A lower bound worked in full for bromophosphaethyne (BrCP), (4e, 4o)

The model geometry is linear, with these bond lengths in Å: C–P 1.55; C–Br 1.78. H is the Coulomb Hamiltonian of 4 electrons in the 4 natural orbitals of a ¹A₁ CASSCF/cc-pVDZ solution, with 26 inner orbitals (15 a₁, 1 a₂, 5 b₁, 5 b₂) kept full.

Orbitals (C2v labels; main atomic weights):
1 (b₁), 2 (b₂): π(C–P); P 3p 50%, C 2p 49%
3 (b₁), 4 (b₂): π*(C–P); P 3p 49%, C 2p 48%

With E_pq = Σ_σ a†_pσ a_qσ, and leaving out the constant energy of the nuclei and inner orbitals, H = Σ h_pq E_pq + ½ Σ (pq|rs)(E_pq E_rs − δ_qr E_ps). The integrals below, rounded to whole millihartrees (mEh), define this finite model, whose lower bounds say nothing about the continuum. Those not related to them by permutation symmetry are zero.
h₁₁ = −1532, h₂₂ = −1532, h₃₃ = −1271, h₄₄ = −1271, h₁₃ = −111, h₂₄ = −111
(11|11) = 409, (22|22) = 409, (33|33) = 428, (44|44) = 428, (11|22) = 375, (11|33) = 406, (11|44) = 375, (22|33) = 375, (22|44) = 406, (33|44) = 393
(12|12) = 17, (13|13) = 120, (14|14) = 12, (23|23) = 12, (24|24) = 120, (34|34) = 18
(11|13) = 40, (11|24) = 37, (12|14) = 1, (12|23) = 1, (12|34) = 15, (13|22) = 37, (13|24) = 96, (13|33) = 54, (13|44) = 49, (14|23) = 12, (14|34) = 2, (22|24) = 40, (23|34) = 2, (24|33) = 49, (24|44) = 54

Enclose its lowest singlet energy E by a trial state and a certificate short enough to check.

Energy bounds are rounded outwards (lower ones down, upper ones up), and floors on eigenvalues and the certificate's constant are rounded down. Gaps come from the printed energies.

The determinant Φ with occupations |2200⟩ has E₀ = 2h₁₁ + 2h₂₂ + (11|11) + (22|22) + 4(11|22) − 2(12|12) = −3844. These orthogonal functions have its spin:
E₃₁E₄₂Φ, with squared norm 4 and coupling to Φ 4(13|24) − 2(14|23) = 360
E₃₁²Φ/2, with coupling to Φ (13|13) = 120, lies −2h₁₁ + 2h₃₃ − (11|11) + (33|33) − 4(11|22) + 4(22|33) + 2(12|12) − 2(23|23) = 551 above it
E₄₂²Φ/2, with coupling to Φ (24|24) = 120
E₃₁²E₄₂²Φ/4, with coupling to Φ 0
On Φ and these, H − E₀ has the lower triangle [0; 360, 3114; 120, 354, 551; 120, 354, 0, 551; 0, 360, 120, 120, 1152]. The coefficients 1, −0.08, −0.16, −0.16, 0.05 give E ≤ −3844 − 71.9744/1.0793 ≤ −3910.68. Full CI, which is numerically exact, gives E ≤ −3913.120, so the correlation energy E₀ − E is 69.120 mEh.

On 4 electrons, H is a sum over pairs of K = (h + h′)/3 + v, where h and h′ act on the pair's two electrons and v is their repulsion. A singlet has on average 3 singlet and 3 triplet pairs. Each costs at least K's lowest eigenvalue for its spin (the D condition). The normalized pair 11 has 2×(−1532)/3 + 409 = −612.3, and 12 has (−1532 − 1532)/3 + 375 ± 17. Here are K's blocks, as rounded lower triangles, each with a floor on its eigenvalues that was proved by exact elimination.
Singlet 11, 13, 22, 24, 33, 44: [−612.3; 4.2, −408.3; 17.0, 1.4, −612.3; 1.4, 27.0, 4.2, −408.3; 120.0, 24.0, 12.0, 2.8, −419.3; 12.0, 2.8, 120.0, 24.0, 18.0, −419.3] ≥ −678.0
Singlet 12, 14, 23, 34: [−629.3; 1.0, −547.3; 1.0, 111.0, −547.3; 108.0, 14.0, 14.0, −436.3] ≥ −677.9
Triplet 12, 14, 23, 34: [−663.3; −1.0, −571.3; 1.0, −81.0, −571.3; 84.0, 10.0, −10.0, −472.3] ≥ −695.3
Triplet 13, 24: [−648.3; 3.0, −648.3] ≥ −651.4
So E ≥ −3×678.0 − 3×695.3 = −4119.9, a gap of 299% of the correlation energy.

Holes give the Q condition. The full shell has the Fock elements F₁₁ = −1532 + 409 + 2×375 − 17 + 2×406 − 120 + 2×375 − 12 = 1040, F₂₂ = −1532 + 409 + 2×375 − 17 + 2×375 − 12 + 2×406 − 120 = 1040, F₃₃ = −1271 + 428 + 2×406 − 120 + 2×375 − 12 + 2×393 − 18 = 1355, F₄₄ = −1271 + 428 + 2×375 − 12 + 2×406 − 120 + 2×393 − 18 = 1355, F₁₃ = 152 and F₂₄ = 152, and the energy tr(h + F) = −816. Its 4 holes have −F for h and the same repulsion, and form 3 singlet and 3 triplet pairs.
Singlet 11, 13, 22, 24, 33, 44: [−284.3; −15.1, −272.3; 17.0, 1.4, −284.3; 1.4, 27.0, −15.1, −272.3; 120.0, 4.7, 12.0, 2.8, −475.3; 12.0, 2.8, 120.0, 4.7, 18.0, −475.3] ≥ −542.2
Singlet 12, 14, 23, 34: [−301.3; −12.7, −411.3; −12.7, 111.0, −411.3; 108.0, 0.3, 0.3, −492.3] ≥ −541.3
Triplet 12, 14, 23, 34: [−335.3; −14.7, −435.3; 14.7, −81.0, −435.3; 84.0, −3.7, 3.7, −528.3] ≥ −559.9
Triplet 13, 24: [−512.3; 3.0, −512.3] ≥ −515.4
So E ≥ −816 − 3×542.2 − 3×559.9 = −4122.3, a gap of 303%.

Subtracting squares first does better. Let γ_pq = ⟨E_pq⟩ and Γ_pq,rs = Σ_στ ⟨a†_pσ a†_qτ a_sτ a_rσ⟩ = Γ_qp,sr = Γ_rs,pq in a real state, so that ⟨H⟩ = Σ h_pq γ_pq + ½ Σ (pr|qs) Γ_pq,rs. ‖B‖² is ⟨B†B⟩ summed over any spin components, P†_pq = a†_p↑a†_q↓ + a†_q↑a†_p↓ (one term if p = q), and σ_pq = a†_p σ a_q with Pauli's matrices.
s₁ = ‖E₁₃ + 0.52E₂₄ + 0.26E₄₂ + 0.25E₃₁‖² = 0.0625γ₁₁ + 0.0676γ₂₂ + γ₃₃ + 0.2704γ₄₄ + 1.0625Γ₁₃,₃₁ + 0.338Γ₂₄,₄₂ + 0.5Γ₁₁,₃₃ + 0.78Γ₁₂,₃₄ + 1.17Γ₁₄,₃₂ + 0.2704Γ₂₂,₄₄
s₂ = ‖E₂₄ + 0.18E₃₁ + 0.16E₄₂ + 0.12E₃₃‖² = 0.0324γ₁₁ + 0.0256γ₂₂ + 0.0144γ₃₃ + γ₄₄ + 0.0432γ₁₃ + 0.0324Γ₁₃,₃₁ + 1.0256Γ₂₄,₄₂ + 0.0144Γ₃₃,₃₃ + 0.36Γ₁₂,₃₄ + 0.0432Γ₁₃,₃₃ + 0.0576Γ₁₄,₃₂ + 0.32Γ₂₂,₄₄ + 0.2784Γ₂₃,₄₃
s₃ = ‖P†₁₁ + 0.87P†₂₂ + 0.2P†₃₃ + 0.17P†₄₄‖² = 1.8258 − γ₁₁ − 0.7569γ₂₂ − 0.04γ₃₃ − 0.0289γ₄₄ + 0.5Γ₁₁,₁₁ + 0.37845Γ₂₂,₂₂ + 0.02Γ₃₃,₃₃ + 0.01445Γ₄₄,₄₄ + 0.87Γ₁₁,₂₂ + 0.2Γ₁₁,₃₃ + 0.17Γ₁₁,₄₄ + 0.174Γ₂₂,₃₃ + 0.1479Γ₂₂,₄₄ + 0.034Γ₃₃,₄₄
s₄ = ‖σ₁₃ + 0.99σ₂₄ − 0.25σ₃₁ − 0.25σ₄₂‖² = 0.1875γ₁₁ + 0.1875γ₂₂ + 3γ₃₃ + 2.9403γ₄₄ − 2.125Γ₁₃,₁₃ − 1.0625Γ₁₃,₃₁ − 2.0852Γ₂₄,₂₄ − 1.0426Γ₂₄,₄₂ + 1.5Γ₁₁,₃₃ + 0.995Γ₁₂,₃₄ + 1.99Γ₁₂,₄₃ − 4.21Γ₁₄,₂₃ − 2.105Γ₁₄,₃₂ + 1.485Γ₂₂,₄₄
s₅ = ‖E₁₂ + 0.78E₃₄ − 0.78E₂₁ − 0.6E₄₃‖² = 0.6084γ₁₁ + γ₂₂ + 0.36γ₃₃ + 0.6084γ₄₄ + 1.6084Γ₁₂,₂₁ + 0.9684Γ₃₄,₄₃ − 1.56Γ₁₁,₂₂ − 2.4168Γ₁₃,₂₄ + 2.496Γ₁₄,₂₃ − 0.936Γ₃₃,₄₄
s₆ = ‖E₂₃ + 0.9E₁₄ + 0.07E₂₁ + 0.05E₁₂‖² = 0.0049γ₁₁ + 0.0025γ₂₂ + γ₃₃ + 0.81γ₄₄ + 0.14γ₁₃ + 0.09γ₂₄ + 0.0074Γ₁₂,₂₁ + 0.81Γ₁₄,₄₁ + Γ₂₃,₃₂ + 0.007Γ₁₁,₂₂ + 0.126Γ₁₁,₂₄ + 0.14Γ₁₂,₂₃ + 0.09Γ₁₂,₄₁ + 0.1Γ₁₃,₂₂ + 1.8Γ₁₃,₄₂
s₇ = ‖E₂₁ + 0.83E₄₃ + 0.77E₁₂ + 0.65E₃₄‖² = γ₁₁ + 0.5929γ₂₂ + 0.6889γ₃₃ + 0.4225γ₄₄ + 1.5929Γ₁₂,₂₁ + 1.1114Γ₃₄,₄₃ + 1.54Γ₁₁,₂₂ + 2.5782Γ₁₃,₂₄ + 2.661Γ₁₄,₂₃ + 1.079Γ₃₃,₄₄
s₈ = ‖P†₂₂ − 0.87P†₁₁ + 0.16P†₄₄ − 0.13P†₃₃‖² = 1.7994 − 0.7569γ₁₁ − γ₂₂ − 0.0169γ₃₃ − 0.0256γ₄₄ + 0.37845Γ₁₁,₁₁ + 0.5Γ₂₂,₂₂ + 0.00845Γ₃₃,₃₃ + 0.0128Γ₄₄,₄₄ − 0.87Γ₁₁,₂₂ + 0.1131Γ₁₁,₃₃ − 0.1392Γ₁₁,₄₄ − 0.13Γ₂₂,₃₃ + 0.16Γ₂₂,₄₄ − 0.0208Γ₃₃,₄₄
s₉ = ‖E₁₄ − 0.89E₂₃ + 0.58E₁₂ − 0.57E₂₁‖² = 0.3249γ₁₁ + 0.3364γ₂₂ + 0.7921γ₃₃ + γ₄₄ + 1.0146γ₁₃ + 1.16γ₂₄ + 0.6613Γ₁₂,₂₁ + Γ₁₄,₄₁ + 0.7921Γ₂₃,₃₂ − 0.6612Γ₁₁,₂₂ − 1.14Γ₁₁,₂₄ + 1.0146Γ₁₂,₂₃ + 1.16Γ₁₂,₄₁ − 1.0324Γ₁₃,₂₂ − 1.78Γ₁₃,₄₂

In ⟨H⟩ − 168.6s₁ − 115.6s₂ − 44.9s₃ − 8s₄ − 14s₅ − 27s₆ − 6s₇ − 12s₈ − s₉, these coefficients change:
constant: −1.8258×44.9 − 1.7994×12 ≥ −103.58
γ₁₁: −1532 − 0.0625×168.6 − 0.0324×115.6 + 44.9 − 0.1875×8 − 0.6084×14 − 0.0049×27 − 6 + 0.7569×12 − 0.3249×1 ≈ −1508.77
γ₂₂: −1532 − 0.0676×168.6 − 0.0256×115.6 + 0.7569×44.9 − 0.1875×8 − 14 − 0.0025×27 − 0.5929×6 + 12 − 0.3364×1 ≈ −1519.83
γ₃₃: −1271 − 168.6 − 0.0144×115.6 + 0.04×44.9 − 3×8 − 0.36×14 − 27 − 0.6889×6 + 0.0169×12 − 0.7921×1 ≈ −1500.23
γ₄₄: −1271 − 0.2704×168.6 − 115.6 + 0.0289×44.9 − 2.9403×8 − 0.6084×14 − 0.81×27 − 0.4225×6 + 0.0256×12 − 1 ≈ −1488.03
γ₁₃: −222 − 0.0432×115.6 − 0.14×27 − 1.0146×1 ≈ −231.79
γ₂₄: −222 − 0.09×27 − 1.16×1 = −225.59
Γ₁₁,₁₁: 204.5 − 0.5×44.9 − 0.37845×12 ≈ 177.51
Γ₁₂,₂₁: 17 − 1.6084×14 − 0.0074×27 − 1.5929×6 − 0.6613×1 ≈ −15.94
Γ₁₃,₁₃: 406 + 2.125×8 = 423
Γ₁₃,₃₁: 120 − 1.0625×168.6 − 0.0324×115.6 + 1.0625×8 ≈ −54.38
Γ₁₄,₄₁: 12 − 0.81×27 − 1 = −10.87
Γ₂₂,₂₂: 204.5 − 0.37845×44.9 − 0.5×12 ≈ 181.51
Γ₂₃,₃₂: 12 − 27 − 0.7921×1 ≈ −15.79
Γ₂₄,₂₄: 406 + 2.0852×8 ≈ 422.68
Γ₂₄,₄₂: 120 − 0.338×168.6 − 1.0256×115.6 + 1.0426×8 ≈ −47.21
Γ₃₃,₃₃: 214 − 0.0144×115.6 − 0.02×44.9 − 0.00845×12 ≈ 211.34
Γ₃₄,₄₃: 18 − 0.9684×14 − 1.1114×6 ≈ −2.23
Γ₄₄,₄₄: 214 − 0.01445×44.9 − 0.0128×12 ≈ 213.2
Γ₁₁,₂₂: 17 − 0.87×44.9 + 1.56×14 − 0.007×27 − 1.54×6 + 0.87×12 + 0.6612×1 ≈ 1.45
Γ₁₁,₂₄: 2 − 0.126×27 + 1.14×1 ≈ −0.26
Γ₁₁,₃₃: 120 − 0.5×168.6 − 0.2×44.9 − 1.5×8 − 0.1131×12 ≈ 13.36
Γ₁₁,₄₄: 12 − 0.17×44.9 + 0.1392×12 ≈ 6.04
Γ₁₂,₂₃: 2 − 0.14×27 − 1.0146×1 ≈ −2.79
Γ₁₂,₃₄: 192 − 0.78×168.6 − 0.36×115.6 − 0.995×8 ≈ 10.92
Γ₁₂,₄₁: 2 − 0.09×27 − 1.16×1 = −1.59
Γ₁₂,₄₃: 24 − 1.99×8 = 8.08
Γ₁₃,₂₂: 2 − 0.1×27 + 1.0324×1 ≈ 0.33
Γ₁₃,₂₄: 30 + 2.4168×14 − 2.5782×6 ≈ 48.37
Γ₁₃,₃₃: 108 − 0.0432×115.6 ≈ 103.01
Γ₁₃,₄₂: 24 − 1.8×27 + 1.78×1 = −22.82
Γ₁₄,₂₃: 30 + 4.21×8 − 2.496×14 − 2.661×6 = 12.77
Γ₁₄,₃₂: 192 − 1.17×168.6 − 0.0576×115.6 + 2.105×8 ≈ 4.92
Γ₂₂,₃₃: 12 − 0.174×44.9 + 0.13×12 ≈ 5.75
Γ₂₂,₄₄: 120 − 0.2704×168.6 − 0.32×115.6 − 0.1479×44.9 − 1.485×8 − 0.16×12 ≈ 16.98
Γ₂₃,₄₃: 98 − 0.2784×115.6 ≈ 65.82
Γ₃₃,₄₄: 18 − 0.034×44.9 + 0.936×14 − 1.079×6 + 0.0208×12 ≈ 23.35
Sharing each, unrounded, among its equal moments gives new integrals, and a new K.
Singlet 11, 13, 22, 24, 33, 44: [−650.83; 1.94, −634.39; 1.45, 0.24, −650.21; −0.19, 12.77, 3.40, −627.14; 13.36, 18.20, 5.75, 2.83, −577.48; 6.04, 2.83, 16.98, 23.20, 23.35, −565.62] ≥ −653.57
Singlet 12, 14, 23, 34: [−650.47; −1.39, −634.80; −3.03, 8.84, −647.48; 9.50, 12.37, −2.69, −605.31] ≥ −653.56
Triplet 12, 14, 23, 34: [−618.60; 0.20, −613.06; 0.23, 3.93, −615.90; 1.42, 8.37, 6.69, −600.86] ≥ −618.89
Triplet 13, 24: [−525.62; 35.59, −532.73] ≥ −564.95
So E ≥ −103.58 − 3×653.57 − 3×618.89 = −3920.96, a gap of 11%, and with the short trial state −3920.96 ≤ E ≤ −3910.68.

What each square buys, with the weights optimized afresh each time:
square | E ≥ with those up to it | E ≥ with all but it
s₁ | −3982.9 | −4089.2
s₂ | −3968.9 | −3954.2
s₃ | −3948.7 | −3947.4
s₄ | −3939.0 | −3929.5
s₅ | −3933.7 | −3925.0
s₆ | −3930.4 | −3926.4
s₇ | −3927.3 | −3930.4
s₈ | −3920.7 | −3927.3
s₉ | −3920.0 | −3920.7

A semidefinite program over all squares of aa, a†a† and a†a (DQG) certifies −3915.86 (a gap of 4.0%, in 0.07 s). Adding T1 and T2′, the sums of two squares of cubic operators whose three-electron terms cancel, gives −3913.963 (a gap of 1.2%, in 0.2 s).